Local energies for the spin-1/2 XXZ model on a square antiprism

The bonds ⟨ij⟩ are 1–2, 1–3, 1–7, 1–8, 2–3, 2–4, 2–8, 3–4, 3–5, 4–5, 4–6, 5–6, 5–7, 6–7, 6–8, 7–8. H = Σ J [Δ SᵢᶻSⱼᶻ − SᵢˣSⱼˣ − SᵢʸSⱼʸ], in the sector whose total Sᶻ is N below its maximum. Enclose the lowest eigenvalue E₀ for
  (a) N = 4; J = 4 on 1–2, 1–8, 2–3, 3–4, 4–5, 5–6, 6–7, 7–8 and 8 elsewhere; Δ = 1
  (b) N = 4; J = 8 on 1–2, 1–8, 2–3, 3–4, 4–5, 5–6, 6–7, 7–8 and 4 elsewhere; Δ = 1

Bounds are rounded outwards (lower ones down, upper ones up). Percentages come from the rounded numbers as printed.

(a) No off-diagonal element is positive, so by Perron–Frobenius some ground state is nonnegative and has every symmetry. Up to the site permutations (1 2 3 4 5 6 7 8) and (1 3)(4 8)(5 7), and flipping all spins, the amplitudes (with their weights) are ψ₁ on ↓↓↓↓↑↑↑↑ (8), ψ₂ on ↓↓↓↑↓↑↑↑ (16), ψ₃ on ↓↓↓↑↑↓↑↑ (16), ψ₄ on ↓↓↑↓↑↓↑↑ (16), ψ₅ on ↓↓↑↓↑↑↓↑ (8), ψ₆ on ↓↓↑↑↓↓↑↑ (4), ψ₇ on ↓↑↓↑↓↑↓↑ (2). The weight w counts the configurations that share an amplitude. H is symmetric for the squared norm Σ wψ², and ⟨H⟩ = Σ wψ(Hψ)/Σ wψ². On the amplitudes, H acts as
  (Hψ)₁ = 4ψ₁ − 4ψ₂ − 16ψ₃
  (Hψ)₂ = −2ψ₁ − 8ψ₂ − 4ψ₃ − 8ψ₄ − 2ψ₅
  (Hψ)₃ = −8ψ₁ − 4ψ₂ − 8ψ₃ − 4ψ₄ − 8ψ₅ − 8ψ₆
  (Hψ)₄ = −8ψ₂ − 4ψ₃ − 12ψ₄ − 4ψ₅ − 2ψ₆ − 2ψ₇
  (Hψ)₅ = −4ψ₂ − 16ψ₃ − 8ψ₄ − 4ψ₅
  (Hψ)₆ = −32ψ₃ − 8ψ₄ − 16ψ₆
  (Hψ)₇ = −16ψ₄ + 8ψ₇
The row sums are −16, −24, −40, −32, −32, −56, −8, so E₀ ≥ −56 (Gershgorin).

For any positive ψ, the lowest level is a weighted average of the entry-by-entry ratios Hψ/ψ, as the overlap of ψ with that nonnegative ground state shows. So the least ratio is a lower bound (Barta), while ⟨H⟩ is an upper bound. ψ = (2, 2, 3, 2, 2, 5, 1) gives Hψ = (−48, −52, −112, −72, −80, −192, −24), with ratios of about −24, −26, −37.33, −36, −40, −38.4, −24. The least gives E₀ ≥ −40, and ⟨H⟩ = (−768 − 1664 − 5376 − 2304 − 1280 − 3840 − 48)/(32 + 64 + 144 + 64 + 32 + 100 + 2) = −7640/219 ≤ −34.8858.

ψ = (5, 5, 11, 7, 8, 20, 3) gives Hψ = (−176, −166, −400, −246, −284, −728, −88), with ratios of about −35.2, −33.2, −36.36, −35.14, −35.5, −36.4, −29.33. The least gives E₀ ≥ −182/5 = −36.4, and ⟨H⟩ = (−7040 − 13280 − 70400 − 27552 − 18176 − 58240 − 528)/(200 + 400 + 1936 + 784 + 512 + 1600 + 18) ≤ −35.8194.

ψ = (9, 8, 20, 12, 14, 37, 5) gives Hψ = (−316, −286, −720, −428, −504, −1328, −152), with ratios of about −35.11, −35.75, −36, −35.67, −36, −35.89, −30.4. The least gives E₀ ≥ −36, and ⟨H⟩ = (−22752 − 36608 − 230400 − 82176 − 56448 − 196544 − 1520)/(648 + 1024 + 6400 + 2304 + 1568 + 5476 + 50) ≤ −35.8585.

Hence −36 ≤ E₀ ≤ −35.8585, a gap of 0.71% of the trial energy's depth below the best unsymmetrized configuration (at −16). Numerically (uncertified) E₀ ≈ −35.8617, so the lower bound has 98% of the slack.

(b) Now
  (Hψ)₁ = 8ψ₁ − 8ψ₂ − 8ψ₃
  (Hψ)₂ = −4ψ₁ − 4ψ₂ − 8ψ₃ − 4ψ₄ − 4ψ₅
  (Hψ)₃ = −4ψ₁ − 8ψ₂ − 4ψ₃ − 8ψ₄ − 4ψ₅ − 4ψ₆
  (Hψ)₄ = −4ψ₂ − 8ψ₃ − 12ψ₄ − 8ψ₅ − 4ψ₆ − 4ψ₇
  (Hψ)₅ = −8ψ₂ − 8ψ₃ − 16ψ₄ − 8ψ₅
  (Hψ)₆ = −16ψ₃ − 16ψ₄ − 8ψ₆
  (Hψ)₇ = −32ψ₄ − 8ψ₇
The row sums are −8, −24, −32, −40, −40, −40, −40, so E₀ ≥ −40.

ψ = (1, 2, 3, 4, 4, 4, 5) gives Hψ = (−32, −68, −96, −148, −136, −144, −168), with ratios −32, −34, −32, −37, −34, −36, −33.6. The least gives E₀ ≥ −37, and ⟨H⟩ = (−256 − 2176 − 4608 − 9472 − 4352 − 2304 − 1680)/(8 + 64 + 144 + 256 + 128 + 64 + 50) ≤ −34.8011.

ψ = (4, 7, 10, 15, 14, 15, 18) gives Hψ = (−104, −240, −348, −532, −488, −520, −624), with ratios of about −26, −34.29, −34.8, −35.47, −34.86, −34.67, −34.67. The least gives E₀ ≥ −532/15 ≥ −35.4667, and ⟨H⟩ = (−3328 − 26880 − 55680 − 127680 − 54656 − 31200 − 22464)/(128 + 784 + 1600 + 3600 + 1568 + 900 + 648) ≤ −34.8816.

ψ = (12, 26, 38, 59, 54, 58, 70) gives Hψ = (−416, −908, −1328, −2060, −1888, −2016, −2448), with ratios of about −34.67, −34.92, −34.95, −34.92, −34.96, −34.76, −34.97. The least gives E₀ ≥ −1224/35 ≥ −34.9715, and ⟨H⟩ = (−39936 − 377728 − 807424 − 1944640 − 815616 − 467712 − 342720)/(1152 + 10816 + 23104 + 55696 + 23328 + 13456 + 9800) ≤ −34.9159.

Hence −34.9715 ≤ E₀ ≤ −34.9159, a gap of 0.21% of the trial energy's depth below the best unsymmetrized configuration (at −8). Numerically E₀ ≈ −34.9161, so the lower bound has over 99% of the slack.